The saturation field of the spin-½ Heisenberg J₁–J₂ chain with four-spin exchange

Each site n ∈ ℤ has a spin Sₙ of length ½ (ħ = 1), and

H = H₀ − h Sᶻ_total, with H₀ = Σₙ [Sₙ·Sₙ₊₁ + 0.5 Sₙ·Sₙ₊₂ − 2 (Sₙ·Sₙ₊₁)(Sₙ₊₂·Sₙ₊₃)].

Bracket h_sat, the least h at which the polarized state is a ground state.

Bounds, and their ratios to the one-magnon threshold h₁, are rounded outwards (lower ones down, upper ones up). Those ratios and the excesses come from the printed numbers.

The polarized state has ⟨H₀⟩ = 1/4 + 0.5 × 1/4 − 2 × 1/16 = 0.25 per site. A magnon (one spin lowered by a step) of momentum k costs h + T(k), with T(k) = −0.5 + 0.5 cos 2k.

With u = cos k, h + T = h + u² − 1. This is h at k = 0 and h at k = π. Over all k, the largest root in h occurs at cos k = 0. Below it a magnon lowers the energy, so h_sat ≥ h₁ = 1, where h + T = u².

N magnons that change H₀ by E prove h_sat ≥ −E/N. On Bloch sums of the magnon pairs S₁S₂, S₁S₃, S₁S₄ and S₁S₅ with momentum 0, H₀ changes by [[−1, 1, 0, 0], [1, −2.5, 1, 0.5], [0, 1, −1.5, 0], [0, 0.5, 0, −1]], with lowest level at most −3.4999, so h_sat ≥ 1.7499, above h₁. Each row below limits the span from the first magnon to the last, in sites, which cramps the larger N.

N | greatest span | states | momentum | mean span | h_sat ≥ | above h₁?
2 | 48 | 48 | 0 | 2.2 | 1.7606 | yes
3 | 24 | 276 | π | 4.2 | 1.9458 | yes
4 | 16 | 560 | 0 | 6.5 | 2.0842 | yes
5 | 12 | 495 | π | 8.6 | 2.1604 | yes
6 | 12 | 792 | 0 | 10.7 | 2.2023 | yes

The six magnons favour S₁S₃S₅S₇S₉S₁₁ (5.0%), S₁S₃S₅S₇S₁₀S₁₂ (4.0%) and S₁S₃S₆S₈S₁₀S₁₂ (4.0%), with the rest spread over other configurations. A matrix-product state of bond dimension 16 has ⟨H₀⟩ ≤ −0.88569 and ⟨Sᶻ⟩ ≥ 0.04223 per site, which gives h_sat ≥ (0.25 + 0.88569)/(0.5 − 0.04223) ≥ 2.4809.

From above, H is the sum of the translates of

K = (1/3) (S₁·S₂ + S₂·S₃ + S₃·S₄) + (1/4) (S₁·S₃ + S₂·S₄) − 2 (S₁·S₂)(S₃·S₄) − h[(1/4) (Sᶻ₁ + Sᶻ₂ + Sᶻ₃ + Sᶻ₄)],

whose polarized state lies below all its states with 1, 2, 3 and 4 magnons beyond h ≈ 1.901, 3.7583, 0.634 and 0.000, so h_sat ≤ 3.759. Longer runs of sites, and added terms that cancel between translates, give these upper bounds:

cluster | equal shares | best terms added | excess over 2.4809 | time
S₁…S₄ | 3.759 | 3.011 | 21% | 0.05 s
S₁…S₅ | 3.273 | 2.722 | 9.7% | 0.07 s
S₁…S₆ | 2.937 | 2.654 | 7.0% | 0.09 s
S₁…S₇ | 2.950 | 2.586 | 4.2% | 0.2 s
S₁…S₈ | 2.847 | 2.559 | 3.1% | 3 s

So 2.4809 ≤ h_sat ≤ 2.559, which is 2.4 to 2.6 times h₁. The lower bound comes from the matrix-product state, and the upper from the row S₁…S₈, by separate certificates that are not printed.

With coupling g on (Sₙ·Sₙ₊₁)(Sₙ₊₂·Sₙ₊₃), and 2, 3 and 4 magnons kept within spans of only 32, 16 and 10 sites, which can understate or hide their binding:

g | h₁ | reached at | from 2 to 4 magnons | best upper bound on S₁…S₇
−0.5 | 121/64 ≈ 1.8906 | cos k = −3/8 | 1.9133 (N = 2) | 1.9533
−1 | 1.5625 | cos k = −1/4 | 1.9187 (N = 4) | 2.1428
−3 | 0.5625 | cos k = 1/4 | 2.2768 (N = 4) | 3.0637
−4 | 0.25 | cos k = 1/2 | 2.4773 (N = 4) | 3.5521